Exactly solvable pieces for the SU(4) Heisenberg model on the centred pyrochlore lattice, J = (1, 1/2)

SU(4) spins, each with four colours, sit on the infinite centred pyrochlore lattice (an extra site inside every tetrahedron). Its 3D cell has six sites (A1 to A4, B1, B2), and A2(0,1,0) is A2 shifted by (0,1,0) cells. Each cell's 20 bonds form two symmetry classes:
class 1, J₁ = 1: A1–A2, A1–A2(0,1,0), A1–A3, A1–A3(1,0,0), A1–A4, A1–A4(0,0,−1), A2–A3, A2–A3(1,−1,0), A2–A4, A2–A4(0,−1,−1), A3–A4, A3–A4(−1,0,−1) (making a connected net)
class 2, J₂ = 1/2: A1–B1, A1–B2, A2–B1(0,−1,0), A2–B2, A3–B1(−1,0,0), A3–B2, A4–B1(0,0,1), A4–B2 (spokes, making a connected net)
H = Σ J Pᵢⱼ counts each bond once, and Pᵢⱼ swaps two sites' colours. Bound the ground-state energy per site, e.

Decimal bounds are rounded outwards (lower ones down, upper ones up). Gaps and percentages come from the printed numbers.

Let pₖ be the mean of ⟨P⟩ over class k. The classes have 2 and 4/3 bonds per site, so e = 2p₁ + (2/3)p₂. An operator inequality on a small piece, averaged over its symmetry copies, constrains p₁ and p₂ in any state. Minimizing e under such constraints gives a lower bound. A piece's sites are numbered as listed. The sum C of all swaps within a set equals Σ (column − row) over the boxes of its Young diagram, which has at most four rows, and subsets' diagrams combine by the Littlewood–Richardson rule. Diagrams are given by row lengths, in the order of the C terms.

Single bonds allow −1 ≤ p₁, p₂ ≤ 1, so e ≥ −8/3, with the optimum p = (−1, −1).

Stars.
(a) On the eight-arm star {A1, A2, A3, A4, B1, B2, A2(0,1,0), A3(1,0,0), A4(0,0,−1)}, P₁₂+P₁₃+P₁₄+P₁₅+P₁₆+P₁₇+P₁₈+P₁₉ = C(1…9) − C(2…9) has minimum −3, at [3,3,2,1] [3,3,2] (C = −3, 0), [4,2,2,1] [4,2,2] (C = −1, 2), [4,3,1,1] [4,3,1] (C = 1, 4) and others, and next −2. Its bonds 1–2, 1–3, 1–4, 1–7, 1–8, 1–9 (class 1) and 1–5, 1–6 (class 2) give 6p₁ + 2p₂ ≥ −3, which the last optimum's −8 violates.
By (a), e = (1/3)(6p₁ + 2p₂) ≥ −1, now at p = (−1/2, 0).

Simplices.
(b) On the 5-site simplex {A1, A2, A3, A4, B2}, P₁₂+P₁₃+P₁₄+P₁₅+P₂₃+P₂₄+P₂₅+P₃₄+P₃₅+P₄₅ = C(1…5) has minimum −5, at [2,1³], and next −2, at [2,2,1]. Its bonds 1–2, 1–3, 1–4, 2–3, 2–4, 3–4 (class 1) and 1–5, 2–5, 3–5, 4–5 (class 2) give 6p₁ + 4p₂ ≥ −5, which the last optimum's −3 satisfies.
They gain nothing, as p = (−1/2, 0) still satisfies all 4 inequalities kept for these pieces. The others aren't listed here.

Complete multipartite pieces.
(c) On the complete bipartite graph of 2 + 3 sites {A1, A2, A3, A4, B2}, P₁₃+P₁₄+P₁₅+P₂₃+P₂₄+P₂₅ = C(1…5) − C(3…5) − C(1,2) has minimum −4, at [2,1³] [2,1] [1,1] (C = −5, 0, −1), and next −3, for example at [2,1³] [1³] [2] (C = −5, −3, 1). Its bonds 1–3, 1–4, 2–3, 2–4 (class 1) and 1–5, 2–5 (class 2) give 4p₁ + 2p₂ ≥ −4, which the last optimum's −2 satisfies.
They gain nothing, as p = (−1/2, 0) still satisfies all 3 inequalities kept for these pieces. The others are 4p₁ ≥ −4, from equal weights on the square {A1, A2, A3, A4} (opposite corners first); and 4p₁ + 4p₂ ≥ −5, from equal weights on the square pyramid {B2, A1, A2, A3, A4}.

Pieces with weighted inner bonds gain nothing, as p = (−1/2, 0) still satisfies all 56 inequalities kept for these pieces, which aren't listed here.

Trial states give upper bounds.
A group of n sites, antisymmetrized in n colours, has P = −1 inside. Between groups of n and m sites with s colours in common, ⟨P⟩ = s/(nm).
Colour {A1, A2} with 1,2, {A3, A4} with 3,4, {B1} with 1 and {B2} with 1, and repeat in every cell. Then p₁ = (2 × (−1) + 8 × 0 + 2 × 1/2)/12 = −1/12 and p₂ = (4 × 0 + 4 × 1/2)/8 = 1/4, so e ≤ 0.
Colour {A1, A2, A3, A4} with 1,2,3,4, {B1} with 1 and {B2} with 1, and repeat in every cell. Then p₁ = (6 × (−1) + 6 × 1/4)/12 = −3/8 and p₂ = 1/4, so e ≤ −7/12 < −0.5833.
Random colours have e = 2/3, and the second state gains 5/4 on that.

Each row keeps the pieces above it, except in the last column. Gaps run from the exact fractions above to the −7/12 of the second state, relative to that gain.
pieces added | inequalities kept for these pieces (the strongest for each left side) | e ≥ | gap | e ≥ from these and single bonds
single bonds | 4 | −2.6667 | 167% | −2.6667
stars | 6 | −1.0000 | 33% | −1.0000
simplices | 4 | −1.0000 | 33% | −1.8334
complete multipartite pieces | 3 | −1.0000 | 33% | −2.0000
pieces with weighted inner bonds | 56 | −1.0000 | 33% | −1.1632
The last column also rests on:
  6p₁ − 16p₂ ≥ −10, from weights 1 (2–3, 2–4, 2–5, 3–4, 3–5, 4–5) and −4 (1–2, 1–3, 1–4, 1–5) on the 5-site simplex {B1, A1, A2(0,1,0), A3(1,0,0), A4(0,0,−1)}
  30p₁ + 14p₂ ≥ −16, from weights 4 (1–2, 1–3, 1–4, 1–5, 1–6, 1–7, 1–8, 1–9) and 1 (2–3, 2–4, 2–5, 3–4, 3–5, 4–5, 6–7, 6–8, 6–9, 7–8, 7–9, 8–9) on the 9-site piece {A1, A2, A3, A4, B2, B1, A2(0,1,0), A3(1,0,0), A4(0,0,−1)}
  for simplices, e = p₁ + (1/6)(6p₁ + 4p₂) ≥ −1 − 5/6 = −11/6
  for complete multipartite pieces, e = (2/3)p₁ + (1/3)(4p₁ + 2p₂) ≥ −2/3 − 4/3 = −2
  for pieces with weighted inner bonds, e = (2/141)(6p₁ − 16p₂) + (3/47)(30p₁ + 14p₂) ≥ −20/141 − 48/47 = −164/141
Of the inequalities kept in all rows together, 62 aren't printed above, as no bound in the table needs them.

So −1.0000 ≤ e ≤ −0.5833. With e ≤ −7/12, single bonds and the lettered inequalities force −0.834 ≤ p₁ ≤ 0.042.

Varying J₂ alone also uses:
  6p₁ ≥ −3, from equal weights on the six-arm star {A1, A2, A3, A4, A2(0,1,0), A3(1,0,0), A4(0,0,−1)}
  −6p₁ + 16p₂ ≥ −10, from weights 4 (1–2, 1–3, 1–4, 1–5) and −1 (2–3, 2–4, 2–5, 3–4, 3–5, 4–5) on the 5-site simplex {B1, A1, A2(0,1,0), A3(1,0,0), A4(0,0,−1)}
  30p₁ + 14p₂ ≥ −16, as above
The bound is then a broken line:
J₂ | optimal p | e ≥
0 to 1/2 | (−1/2, 0) | −1
1/2 to 7/10 | (−5/12, −1/4) | −5/6 − (1/3)J₂
7/10 to 2 | (−29/141, −33/47) | −58/141 − (44/47)J₂